Temple's bound by hand for the lowest S level of charges −2, −1, +6 with masses 1, 1, 4

Particles 1, 2 and 3 have charges −2, −1, +6 and masses 1, 1, 4, and move in continuous space. With ħ = 1,
H = p₁²/2 + p₂²/2 + p₃²/8 − 12/r₁ − 6/r₂ + 2/r₁₂,
where r₁ and r₂ are measured from particle 3 and p₃ = −p₁ − p₂.
The S sector has L = 0 and even parity. Its continuum starts at E∞ = −57.6, the 1s energy of the pair (1, 3), whose reduced mass is 0.8. Enclose its lowest level E₁ with a single exponential, relative to the binding energy B = E∞ − E₁.

Bounds are rounded outwards (lower ones down, upper ones up). Gaps and the final percentages come from the printed numbers.

Removing the recoil. Particle 3's kinetic energy and a share of particle 1's attraction form a hydrogenic problem, so p₃²/8 − 2.4/r₁ ≥ −4 × 2.4²/2. That leaves an atom with a fixed centre:
H ≥ H′ = p₁²/2 + p₂²/2 − 9.6/r₁ − 6/r₂ + 2/r₁₂ − 11.52

The next level. Removing the positive term 2/r₁₂ lowers the first levels to −75.6 (1s1s), −62.1 (1s2s) and −59.6 (1s3s). On 1s1s and 1s2s, r₁₂ has the matrix D ≈ [0.30251, −0.083724; −0.083724, 1.0148], and by Cauchy–Schwarz 1/r₁₂ is at least the operator that is D⁻¹ on them and 0 elsewhere (Bazley's projection). Adding 2D⁻¹ to their energies gives [−68.8342, 0.5582; 0.5582, −60.0831], with eigenvalues −68.870 and −60.048. 1s3s and the higher states stay put, so, rounding down, E₂ ≥ −60.05. With no level in between, (H − E₁)(H + 60.05) ≥ 0, which is Temple's E₁ ≥ ⟨H⟩ − σ²/(−60.05 − ⟨H⟩) for a state with ⟨H⟩ < −60.05 and variance σ².

An uncorrelated function. Take φ = exp(−9.6r₁ − 3.8r₂), with θᵢ the angle at particle i:
Hφ/φ = −66.625 − 1.25/r₂ + 2/r₁₂ − 9.12 cos θ₃.
Here ⟨1/r₂⟩ = 3.8, ⟨1/r₁₂⟩ ≈ 3.2755 and ⟨cos θ₃⟩ = 0, so ⟨H⟩ ≈ −66.6250 − 4.7500 + 6.5510 = −64.824, which rounds up to −64.82. Also ⟨1/r₁₂²⟩ ≈ 19.002, ⟨1/r₂²⟩ = 28.88, ⟨1/(r₂r₁₂)⟩ ≈ 17.756, ⟨cos² θ₃⟩ = 1/3 and ⟨cos θ₃/r₁₂⟩ ≈ 0.55309. The covariances of 1/r₂, 1/r₁₂ and cos θ₃ are
[14.44, 5.309, 0; 5.309, 8.273, 0.5531; 0, 0.5531, 0.3333].
Weighted by the coefficients in Hφ/φ, the diagonal gives 22.563 + 33.092 + 27.722 and the cross terms −46.722, so σ² ≈ 36.66. Subtracting 36.66/4.77 gives −72.51 ≤ E₁ ≤ −64.82.

For scale, a separate calculation with 91 Hylleraas terms gives −65.02597 ≤ E₁ ≤ −65.02572, whose upper end gives B ≈ 7.43. These are several choices of exp(−αr₁ − βr₂ + γr₁₂), some tuned on a coarse grid:
choice | α, β, γ | E₁ ≤ | σ² | E₁ ≥ | gap/B
hydrogenic | 9.6, 4.8, 0 | −64.177 | 57.04 | −78.00 | 1.9
tuned for ⟨H⟩ at γ = 0 | 9.4, 3.8, 0 | −64.828 | 39.36 | −73.07 | 1.1
tuned for Temple at γ = 0 | 9.6, 3.8, 0 | −64.82 | 36.66 | −72.51 | 1.0
tuned for ⟨H⟩ | 9.4, 3.4, −0.3 | −64.88 | 47.08 | −74.63 | 1.3
tuned for Temple | 9.6, 3.8, 0 | −64.82 | 36.66 | −72.51 | 1.0
exact cusps | 9.6, 4.8, 1 | −63.719 | 125.7 | −98.0 | 4.6

One more term, ψ = (1 + t f) exp(−9.6r₁ − 3.8r₂), with t chosen for the lower bound:
f | t | E₁ ≤ | σ² | E₁ ≥ | gap/B
r₁₂² | −0.29 | −64.82 | 31.8 | −71.49 | 0.90
r₁r₂ cos θ₃ | 1 | −64.95 | 24.2 | −69.89 | 0.66
r₂² | 2.7 | −63.92 | 22.41 | −69.72 | 0.78
The table leaves out f = r₁₂, (r₁ − r₂)², r₁r₂, r₁, r₂ and (r₁₂ − r₂), each of which removes under 3% of the lower bound's error. For f = r₂², in Lehmann's form, E₁ ≥ −60.05 + ‖(H + 60.05)ψ‖²/⟨ψ|H + 60.05|ψ⟩ ≈ −60.05 − (59.45 + 10.92t + 2.723t²)/(4.774 + 2.165t + 0.08803t²), which at t = 2.7 is at least −69.72.

Measured from −65.02572, that function's upper bound is 15% of B higher and its lower bound 63% lower, against 140% without repulsion. Bazley's small matrix itself gives E₁ ≥ −68.87, which is 52% lower, and so beats every Temple bound from these one- and two-term functions.